Two protons and two neutrons in the 0f7/2 shell with a schematic force: bounds on the lowest I = 8, T = 0 level

Two protons and two neutrons occupy one j = 7/2 orbit, a finite basis of 16 states. In MeV,
H = n₀ − 3 n₁ + 3 n₂ − 2 n₃ − n₄ + n₅ − n₆ − 2 n₇,
where n_J counts the pairs of angular momentum J = 0, …, 7 (isospin 1 for even J, 0 for odd). Bound E, the lowest of the three levels with total spin I = 8 and isospin T = 0.

Bounds are rounded outwards (lower ones down, upper ones up). Gaps and percentages come from the printed numbers.

⟨H⟩ depends only on the mean n_J ≥ 0, so minimizing it under any conditions that every state obeys bounds E from below. There are 4·3/2 = 6 pairs, so E ≥ 6·(−3) = −18. Written as a sum over pairs, T² fixes Y = n₀ + n₂ + n₄ + n₆ at T(T + 1)/2 + 3·4·2/8 = 3. Likewise I² fixes X = 2 n₁ + 6 n₂ + 12 n₃ + 20 n₄ + 30 n₅ + 42 n₆ + 56 n₇ at I(I + 1) + 4·2·j(j + 1) = 72 + 126 = 198. These sum rules give −10.78, at n₁ = 16/9, n₆ = 3 and n₇ = 11/9.

The square of the rank-k multipole operator (k = 2, …, 7) can't be negative. Recoupled into pairs, it is G_k = 4 + 2 Σ R_k(J) n_J ≥ 0, with R_k(J) = −8(−1)^J{7/2 7/2 J; 7/2 7/2 k} (a 6j symbol). The isovector one (k ≥ 1) is G′_k = 12 + 2 (Σ_(J even) − 3 Σ_(J odd)) R_k(J) n_J ≥ 0. The SO(5) quasi-spin Casimir gives n₀ = [(4 − v)(18 − v)/4 + t(t + 1)]/8 at seniority v and reduced isospin t. State counting allows (v, t) = (4, 0), so n₀ = 0.

Of these 14 inequalities the minimum violates two. Each step imposes the violated one that raises the bound most.
1. G′₂ = 12 + (210 n₀ − 510 n₁ + 98 n₂ − 30 n₃ − 70 n₄ + 330 n₅ − 70 n₆ − 294 n₇)/105 is −72/35 there. Imposing G′₂ ≥ 0 gives E ≥ −10.38, at n₁ = 62/45, n₃ = 27/55, n₆ = 3 and n₇ = 112/99. In its place, G₃ (which was −0.77) would give −10.66.
Now all 14 hold. The linear program's multipliers give a certificate, in which no term after the first is negative in this sector. Using Σ n_J = 6,
H = −467/45 + (263/135) n₀ + (184/45) n₂ + (11/45) n₄ + (32/15) n₅ + (7/36) G′₂ + (20/27) (Y − 3) + (1/90) (X − 198) ≥ −467/45.
Leaving out one group at a time, the linear program falls to −10.66 without the G′_k, and can spare seniority, the even-rank G_k or the odd-rank G_k.

Trial states in this sector bound E from above. One of greatest G₂, with n_J ≈ 0, 0.40, 0.84, 0.20, 0.93, 0.57, 1.23, 1.83, gives E ≤ −4.33. The best I = 8, T = 0 vector in 14 determinants (10 ms), with n_J ≈ 0, 0.80, 0.02, 0.32, 0.98, 0.61, 1.99, 1.26, gives E ≤ −7.88. The best vector's excess of 2.50 MeV over −10.38 comes from the certificate's terms (multiplier times value in the unrounded state), led by (32/15)·0.612 for n₅ (52%), (7/36)·4.43 for G′₂ (34%), (11/45)·0.983 for n₄ (10%) and (184/45)·0.0218 for n₂ (4%).

For O of the form a†a†a† (T1) or a†a†a (T2), the three-body terms of O†O + OO† ≥ 0 cancel, which leaves 37 matrix conditions on the n_J, of size ≤ 8. Step 1 violates eleven, above all T2 at rank 3/2 and isospin 1/2. That one implies 13 n₀ − 71 n₁ + 81 n₂ + 49 n₃ + 40 n₄ + 182 n₅ − 8 n₆ − 7 n₇ ≥ 0, where step 1 has −106, and this cut alone gives −9.89. With all 37, a minimum (uncertified) has n_J ≈ 0, 0.50, 0.00, 1.20, 0.75, 0.00, 2.25, 1.31.
conditions | E ≥ | gap | time
sum rules | −10.78 | 78% | <1 ms
linear program | −10.38 | 67% | 1 ms
+ T1 | −10.38 | 67% | 20 ms
+ T2 | −9.50 | 43% | 40 ms
Gaps to the upper bound are shares of the 3.74 MeV of binding below −4.14, the mean energy of all T = 0 states. So −9.50 ≤ E ≤ −7.88 MeV, with the lower bound from the T2 row, whose own certificate isn't printed.

For 4 nucleons and I = 8, each isospin has its own value of Y, and so its own two lower bounds and upper bound:
T | levels | linear program | + T1, T2 | E ≤
0 | 3 | −10.38 | −9.50 | −7.88
1 | 2 | −9.24 | −8.59 | −5.14
2 | 1 | −6.00 | −4.65 | −4.09
The best trial state has T = 0, but these figures don't exclude T = 1 as the lowest.